Density-matrix bounds for HBBr as the B–Br bond stretches, (5e, 5o)

The model geometry is Cs, with these bond lengths in Å: B–Br 1.87; B–H 1.21. Angle: H–B–Br 124°. From there B–Br is set to r = 1.6, 1.87, 2.2, 2.7, 3.2, 3.7 and 4.7 Å, the pieces moving rigidly. At each point H is the Coulomb Hamiltonian of 5 electrons in the 5 natural orbitals of a ²A′ CASSCF/cc-pVDZ solution, with 18 inner orbitals (14 a′, 4 a″) kept full. This finite model is defined by its integrals in double precision, and its lower bounds say nothing about the continuum.

Orbitals at 1.87 Å (Cs labels; main atomic weights; outer means beyond the valence shells):
1 (a″): Br 4pπ
2 (a′): σ(B–Br); Br 4p 69%, B 2p 14%
3 (a′): on B; B 2p 66%, B 2s 26%
4 (a′): σ*(B–Br); B 2p 27%, Br 4p 23%, non-valence 34%
5 (a″): partly outer

E(r) is H's lowest doublet eigenvalue, in millihartree (mEh) from −2597.611 hartree. The correlation energy will mean its depth below Φ, the high-spin determinant of these orbitals with most weight in that state. How do the lower bounds hold up along this path, and what do they prove about its shape?

Energy bounds are rounded outwards (lower ones down, upper ones up). The gaps and percentages that follow come from the printed numbers, and are rounded up where marked ≤.

⟨H⟩ is linear in the one- and two-electron density matrices (the moments), so its minimum under conditions that every state obeys is a lower bound, here certified in interval arithmetic. The minimizing moments are called the optimum. With annihilators a, occupations n = a†a and their total N, ⟨B†B⟩ ≥ 0 for any linear combination B of monomials aa (D), a†a† (Q) or a†a (G). For aaa (T1) or a†aa (T2), the three-electron terms cancel in ⟨B†B + BB†⟩ ≥ 0. With S_z = S = 1/2, the sum rules are ⟨X(N↑ − 3)⟩ = ⟨X(N↓ − 2)⟩ = ⟨XS₊⟩ = 0 for X = 1 or a†a.

Full CI gives the trial state Ψ (²A′), which is numerically exact, so the gaps below are the lower bounds' own slack.
r | natural occupations | weight of Φ | correlation energy | E ≤
1.6 Å | 1.98 1.98 1.00 0.02 0.02 | 0.98 | 29.5 | 25.430
1.87 Å | 1.98 1.97 1.00 0.02 0.02 | 0.98 | 30.5 | −30.075
2.2 Å | 1.98 1.96 1.00 0.03 0.02 | 0.97 | 31.8 | −9.440
2.7 Å | 1.99 1.92 1.01 0.07 0.01 | 0.95 | 37.0 | 49.729
3.2 Å | 1.99 1.85 1.00 0.15 0.01 | 0.88 | 47.5 | 89.094
3.7 Å | 2.00 1.91 1.00 0.09 0.00 | 0.95 | 25.6 | 94.211
4.7 Å | 2.00 1.90 1.00 0.10 0.00 | 0.95 | 25.7 | 95.157

Lower bounds, with each gap as a share of the correlation energy:
r | DQ | DQG | DQG+T1 | DQG+T1+T2
1.6 Å | −41.4 (227%) | 24.630 (2.7%) | 25.308 (0.41%) | 25.419 (0.037%)
1.87 Å | −98.2 (223%) | −30.996 (3.0%) | −30.263 (0.62%) | −30.085 (0.033%)
2.2 Å | −73.6 (202%) | −10.355 (2.9%) | −9.698 (0.81%) | −9.442 (≤ 0.0063%)
2.7 Å | −2.2 (140%) | 48.475 (3.4%) | 49.394 (0.91%) | 49.721 (0.022%)
3.2 Å | 44.5 (94%) | 88.132 (2.0%) | 88.951 (0.30%) | 89.089 (0.011%)
3.7 Å | 83.51 (42%) | 94.126 (0.33%) | 94.203 (0.031%) | 94.209 (≤ 0.0079%)
4.7 Å | 62.9 (126%) | 95.146 (0.043%) | 95.155 (≤ 0.0078%) | 95.156 (≤ 0.0039%)
mean seconds | 0.1 | 0.2 | 0.4 | 1.4

Next is the DQG optimum, uncertified. An eigenvalue is the least value of a condition's mean square over B with coefficients of norm 1 (– if above −10⁻⁵).
r | DQG gap | largest difference from Ψ's occupations | T1 eigenvalue | T2 eigenvalue | gap closed by T1
1.6 Å | 0.800 | 0.0013 | −0.0028 | −0.0046 | 85%
1.87 Å | 0.921 | 0.0024 | −0.0029 | −0.0046 | 80%
2.2 Å | 0.915 | 0.0027 | −0.0032 | −0.0048 | 72%
2.7 Å | 1.254 | 0.0042 | −0.0025 | −0.0038 | 73%
3.2 Å | 0.962 | 0.0052 | −0.0013 | −0.0019 | 85%
3.7 Å | 0.085 | 0.0022 | −0.00086 | −0.0020 | 91%
4.7 Å | 0.011 | 0.0048 | −0.0050 | −0.0080 | 82%

At 1.87 Å, Ψ has the leading weights |22100⟩ 0.978, |11111⟩ 0.0083, |20120⟩ 0.0055 (digits are occupations of that point's natural orbitals, in order). The DQG optimum violates T1, for example on orbitals 1 [Br 4pπ], 2 [σ(B–Br)], 4 [σ*(B–Br)] and 5 [partly outer]. Take B₁ = a₄↑a₂↓a₁↑ and B₂ = a₅↑a₁↓a₁↑ (braces are anticommutators).
rounded mean of | Ψ | DQG
{B₁†, B₁} = n₁↑n₂↓n₄↑ + (1−n₁↑)(1−n₂↓)(1−n₄↑) = 1 − n₁↑ − n₂↓ − n₄↑ + n₁↑n₂↓ + n₁↑n₄↑ + n₂↓n₄↑ | 0.0037 | 0.0039
{B₂†, B₂} = n₁↑n₁↓n₅↑ + (1−n₁↑)(1−n₁↓)(1−n₅↑) | 0.0031 | 0.0010
{B₁†, B₂} = [n₁↑ + (1−n₁↑)]a†₂↓a†₄↑a₅↑a₁↓ = a†₂↓a†₄↑a₅↑a₁↓ | −0.0032 | −0.0044
In the last column the cross term's size exceeds the Cauchy–Schwarz limit √(0.0039×0.0010) = 0.0020. For B = B₁ + B₂, ⟨B†B + BB†⟩ = 0.0039 + 0.0010 − 2×0.0044 = −0.0039, against 0.0004 in Ψ. Alone, this 2×2 block gives E ≥ −30.822, closing 19% of the gap.

That optimum also violates T2, for example on orbitals 1 [Br 4pπ], 2 [σ(B–Br)], 4 [σ*(B–Br)] and 5 [partly outer]. Take B₁ = a†₂↓a₅↑a₂↑ and B₂ = a†₁↓a₄↑a₂↑.
rounded mean of | Ψ | DQG
{B₁†, B₁} = n₂↑(1−n₂↓)n₅↑ + (1−n₂↑)n₂↓(1−n₅↑) = n₂↓ − n₂↑n₂↓ + n₂↑n₅↑ − n₂↓n₅↑ | 0.0036 | 0.0039
{B₂†, B₂} = (1−n₁↓)n₂↑n₄↑ + n₁↓(1−n₂↑)(1−n₄↑) | 0.0032 | 0.0010
{B₁†, B₂} = −[n₂↑ + (1−n₂↑)]a†₁↓a†₅↑a₄↑a₂↓ = −a†₁↓a†₅↑a₄↑a₂↓ | 0.0032 | 0.0044
In the last column the cross term's size exceeds the Cauchy–Schwarz limit √(0.0039×0.0010) = 0.0020. For B = B₁ − B₂, ⟨B†B + BB†⟩ = 0.0039 + 0.0010 − 2×0.0044 = −0.0039, against 0.0004 in Ψ. Alone, this 2×2 block gives E ≥ −30.842, closing 17% of the gap.

At 2.7 Å, where the DQG gap is largest in mEh, Ψ has the leading weights |22100⟩ 0.950, |20120⟩ 0.026, |20210⟩ 0.0076. The DQG optimum violates T1, for example on orbitals 1 [Br 4pπ], 2 [σ(B–Br)], 4 [σ*(B–Br)] and 5 [partly outer]. Take B₁ = a₄↑a₂↓a₁↑ and B₂ = a₅↑a₁↓a₁↑.
rounded mean of | Ψ | DQG
{B₁†, B₁} = n₁↑n₂↓n₄↑ + (1−n₁↑)(1−n₂↓)(1−n₄↑) = 1 − n₁↑ − n₂↓ − n₄↑ + n₁↑n₂↓ + n₁↑n₄↑ + n₂↓n₄↑ | 0.0046 | 0.0045
{B₂†, B₂} = n₁↑n₁↓n₅↑ + (1−n₁↑)(1−n₁↓)(1−n₅↑) | 0.0011 | −0.0002
{B₁†, B₂} = [n₁↑ + (1−n₁↑)]a†₂↓a†₄↑a₅↑a₁↓ = a†₂↓a†₄↑a₅↑a₁↓ | 0.0018 | 0.0026
The last column's −0.0002 for B₂ is already impossible, and the cross term makes it worse. For B = B₁ − 2B₂, ⟨B†B + BB†⟩ = 0.0045 − 4×0.0002 − 4×0.0026 = −0.0067, against 0.0018 in Ψ. Alone, this 2×2 block gives E ≥ 48.609, closing 11% of the gap.

That optimum also violates T2, for example on orbitals 1 [Br 4pπ], 2 [σ(B–Br)], 4 [σ*(B–Br)] and 5 [partly outer]. Take B₁ = a†₅↑a₅↓a₂↓ and B₂ = a†₄↑a₅↓a₁↓.
rounded mean of | Ψ | DQG
{B₁†, B₁} = n₂↓(1−n₅↑)n₅↓ + (1−n₂↓)n₅↑(1−n₅↓) = n₅↑ − n₂↓n₅↑ + n₂↓n₅↓ − n₅↑n₅↓ | 0.0038 | 0.0032
{B₂†, B₂} = n₁↓(1−n₄↑)n₅↓ + (1−n₁↓)n₄↑(1−n₅↓) | 0.0011 | 0.0005
{B₁†, B₂} = −[n₅↓ + (1−n₅↓)]a†₂↓a†₄↑a₅↑a₁↓ = −a†₂↓a†₄↑a₅↑a₁↓ | −0.0018 | −0.0026
In the last column the cross term's size exceeds the Cauchy–Schwarz limit √(0.0032×0.0005) = 0.0013. For B = B₁ + B₂, ⟨B†B + BB†⟩ = 0.0032 + 0.0005 − 2×0.0026 = −0.0015, against 0.0013 in Ψ. Alone, this 2×2 block gives E ≥ 48.560, closing 6.8% of the gap.

One point's lower bound and another's upper bound enclose E(4.7 Å) − E(1.87 Å), which the trial energies put at 125.232.
conditions | at least | at most | width over that
DQG | 95.146 − (−30.075) = 125.221 | 95.157 − (−30.996) = 126.153 | 0.74%
DQG+T1 | 95.155 − (−30.075) = 125.23 | 95.157 − (−30.263) = 125.42 | 0.15%
DQG+T1+T2 | 95.156 − (−30.075) = 125.231 | 95.157 − (−30.085) = 125.242 | 0.0088%
DQG proves that 1.87 Å is the lowest of these points in this orbital space, whereas DQ cannot rule out 1.6 Å or 2.2 Å.